Checking a proposed bound for a compass model in a field on a triangle

Each site has a spin ½ with Pauli matrices X, Y, Z, and a string is a product of these. A bound on the lowest eigenvalue E₀ is claimed by adding the numbered lines. Is the proof sound, and is the claim true?
  (a) H = X₁X₂ + Z₁Z₃ + Y₂Y₃ − X₁ − X₂ − X₃ − Z₁ − Z₂ − Z₃
    (1) X₁X₂ − X₁ − X₂ ≥ −1, as the strings commute, and their product keeps the three terms from all being negative
    (2) Z₁Z₃ − Z₁ − Z₃ ≥ −1, as one term is frustrated
    (3) −Z₂ ≥ −1
    (4) −X₃ + Y₂Y₃ ≥ −√2, as these anticommute
    Claim: E₀ ≥ −3 − √2
  (b) H = −2Y₁Y₂ − 2Z₁Z₃ − 2X₂X₃ − 2Y₁ − Y₂ − Y₃
    (1) −2Y₁ ≥ −2
    (2) −Y₂ ≥ −1
    (3) −2Y₁Y₂ − 2X₂X₃ − 2Z₁Z₃ ≥ −2, as when one string is ±1 the rest have mean 0
    (4) −Y₃ ≥ −1
    Claim: E₀ ≥ −6
  (c) H = −3Z₁Z₂ − 3X₁X₃ − 3Y₂Y₃ − Y₁ − Y₂ − Y₃
    (1) −Y₁ − 3Z₁Z₂ − 3X₁X₃ − 3Y₂Y₃ ≥ −2√7, as these anticommute
    (2) −Y₂ ≥ −1
    (3) −Y₃ ≥ −1
    Claim: E₀ ≥ −2 − 2√7
  (d) H = −2Z₁Z₂ − 2Y₁Y₃ − 2X₂X₃ − 2Y₁ − Y₂ − 2Y₃
    (1) −2Y₁ ≥ −2
    (2) −2Z₁Z₂ − 2X₂X₃ − 2Y₁Y₃ ≥ −2√3, as these anticommute
    (3) −2Y₃ ≥ −2
    Claim: E₀ ≥ −4 − 2√3

Proved bounds are rounded outwards (lower ones down, upper ones up). Percentages come from the rounded numbers as printed.

(a) Line by line:
(1) (X₁X₂)(−X₁) = −X₂, so when the first two terms are negative the third is positive. The cheapest term to give up leaves −1.
(2) (Z₁Z₃)(−Z₁) = −Z₃, so when the first two terms are negative the third is positive. The cheapest term to give up leaves −1.
(3) (−Z₂)² = 1, so the minimum is −1.
(4) (−X₃ + Y₂Y₃)² = 2, so the minimum is −√2.
The left sides add up to H. So the proof is sound, and E₀ ≥ −3 − √2 ≥ −4.4143.

For an upper bound, take the state (unnormalized, with Z = 1 on ↑):
  5|↑↑↑⟩ + 4|↑↑↓⟩ + 2|↑↓↓⟩ + 3|↓↑↑⟩ + |↓↑↓⟩ − |↓↓↑⟩ on sites 1, 2 and 3, with ⟨X₁⟩ = 19/28, ⟨Z₁⟩ = 17/28, ⟨X₂⟩ = 5/28, ⟨Z₂⟩ = ⟨X₃⟩ = 23/28, ⟨Z₃⟩ = 1/4, ⟨X₁X₂⟩ = −3/28, ⟨Z₁Z₃⟩ = −1/14, ⟨Y₂Y₃⟩ = −11/28
This gives ⟨H⟩ = −3/28 − 1/14 − 11/28 − 19/28 − 5/28 − 23/28 − 17/28 − 23/28 − 1/4 = −55/14 ≤ −3.9285.

Hence −4.4143 ≤ E₀ ≤ −3.9285, a gap of 12% of the trial energy's depth below the spectrum's mean (at 0). Numerically (uncertified) E₀ ≈ −3.9405, so the lower bound has 98% of the slack.

(b) Line by line:
(1) (−2Y₁)² = 4, so the minimum is −2.
(2) (−Y₂)² = 1, so the minimum is −1.
(3) (−2Y₁Y₂ − 2X₂X₃ − 2Z₁Z₃)² = 12, so the minimum is −2√3, not −2. It is reached where no one string is ±1.
(4) (−Y₃)² = 1, so the minimum is −1.
The left sides add up to H. With line (3) corrected, the argument proves only E₀ ≥ −2 − 1 − 2√3 − 1 = −4 − 2√3 ≥ −7.4642, against the claimed −6.

For an upper bound, take the state:
  −5i|↑↑↑⟩ + 5|↑↑↓⟩ + 7|↑↓↑⟩ + 3i|↑↓↓⟩ + 3|↓↑↑⟩ + 7i|↓↑↓⟩ + 5i|↓↓↑⟩ − 5|↓↓↓⟩ on sites 1, 2 and 3, with ⟨Y₁⟩ = ⟨Y₂⟩ = 25/27, ⟨Y₃⟩ = ⟨Y₁Y₂⟩ = 23/27, ⟨Z₁Z₃⟩ = ⟨X₂X₃⟩ = 10/27
This gives ⟨H⟩ = −2·(23/27) − 2·(10/27) − 2·(10/27) − 2·(25/27) − 25/27 − 23/27 = −184/27 ≤ −6.8148. That is below the claimed bound, so the claim is false.

Hence −7.4642 ≤ E₀ ≤ −6.8148, a gap of 9.5% of the trial energy's depth below the spectrum's mean (at 0). Numerically E₀ ≈ −6.8240, so the lower bound has 99% of the slack.

(c) Line by line:
(1) Y₁ and Y₂Y₃ commute, and leave the cross term 2(−Y₁)(−3Y₂Y₃) = 6Y₁Y₂Y₃. The square is 28 + 6Y₁Y₂Y₃, so the minimum is −√34, not −2√7.
(2) (−Y₂)² = 1, so the minimum is −1.
(3) (−Y₃)² = 1, so the minimum is −1.
The left sides add up to H. With line (1) corrected, the argument proves only E₀ ≥ −√34 − 1 − 1 = −2 − √34 ≥ −7.8310, against the claimed −2 − 2√7 ≈ −7.2915.

For an upper bound, take the state:
  −2i|↑↑↑⟩ + 3|↑↑↓⟩ + |↑↓↑⟩ + 2i|↑↓↓⟩ + 2|↓↑↑⟩ + i|↓↑↓⟩ + 3i|↓↓↑⟩ − 2|↓↓↓⟩ on sites 1, 2 and 3, with ⟨Y₁⟩ = ⟨Y₂Y₃⟩ = 7/9, ⟨Y₂⟩ = ⟨Y₃⟩ = 8/9, ⟨X₁X₃⟩ = ⟨Z₁Z₂⟩ = 4/9
This gives ⟨H⟩ = −3·(4/9) − 3·(4/9) − 3·(7/9) − 7/9 − 8/9 − 8/9 = −68/9 ≤ −7.5555. That is below the claimed bound, so the claim is false.

Hence −7.8310 ≤ E₀ ≤ −7.5555, a gap of 3.6% of the trial energy's depth below the spectrum's mean (at 0). Numerically E₀ ≈ −7.5574, so the lower bound has over 99% of the slack.

(d) Line by line:
(1) (−2Y₁)² = 4, so the minimum is −2.
(2) (−2Z₁Z₂ − 2X₂X₃ − 2Y₁Y₃)² = 12, so the minimum is −2√3.
(3) (−2Y₃)² = 4, so the minimum is −2.
The left sides add up to H − (−Y₂), not to H. With the missing term bounded by its size, the argument proves only E₀ ≥ −2 − 2√3 − 2 − 1 = −5 − 2√3 ≥ −8.4642, against the claimed −4 − 2√3 ≈ −7.4641.

For an upper bound, take the state:
  −3i|↑↑↑⟩ + 4|↑↑↓⟩ + 3|↑↓↑⟩ + 2i|↑↓↓⟩ + 2|↓↑↑⟩ + 3i|↓↑↓⟩ + 4i|↓↓↑⟩ − 3|↓↓↓⟩ on sites 1, 2 and 3, with ⟨Y₁⟩ = ⟨Y₃⟩ = 18/19, ⟨Y₂⟩ = ⟨Y₁Y₃⟩ = 17/19, ⟨Z₁Z₂⟩ = ⟨X₂X₃⟩ = 6/19
This gives ⟨H⟩ = −2·(6/19) − 2·(17/19) − 2·(6/19) − 2·(18/19) − 17/19 − 2·(18/19) = −147/19 ≤ −7.7368. That is below the claimed bound, so the claim is false.

Hence −8.4642 ≤ E₀ ≤ −7.7368, a gap of 9.4% of the trial energy's depth below the spectrum's mean (at 0). Numerically E₀ ≈ −7.7446, so the lower bound has 99% of the slack.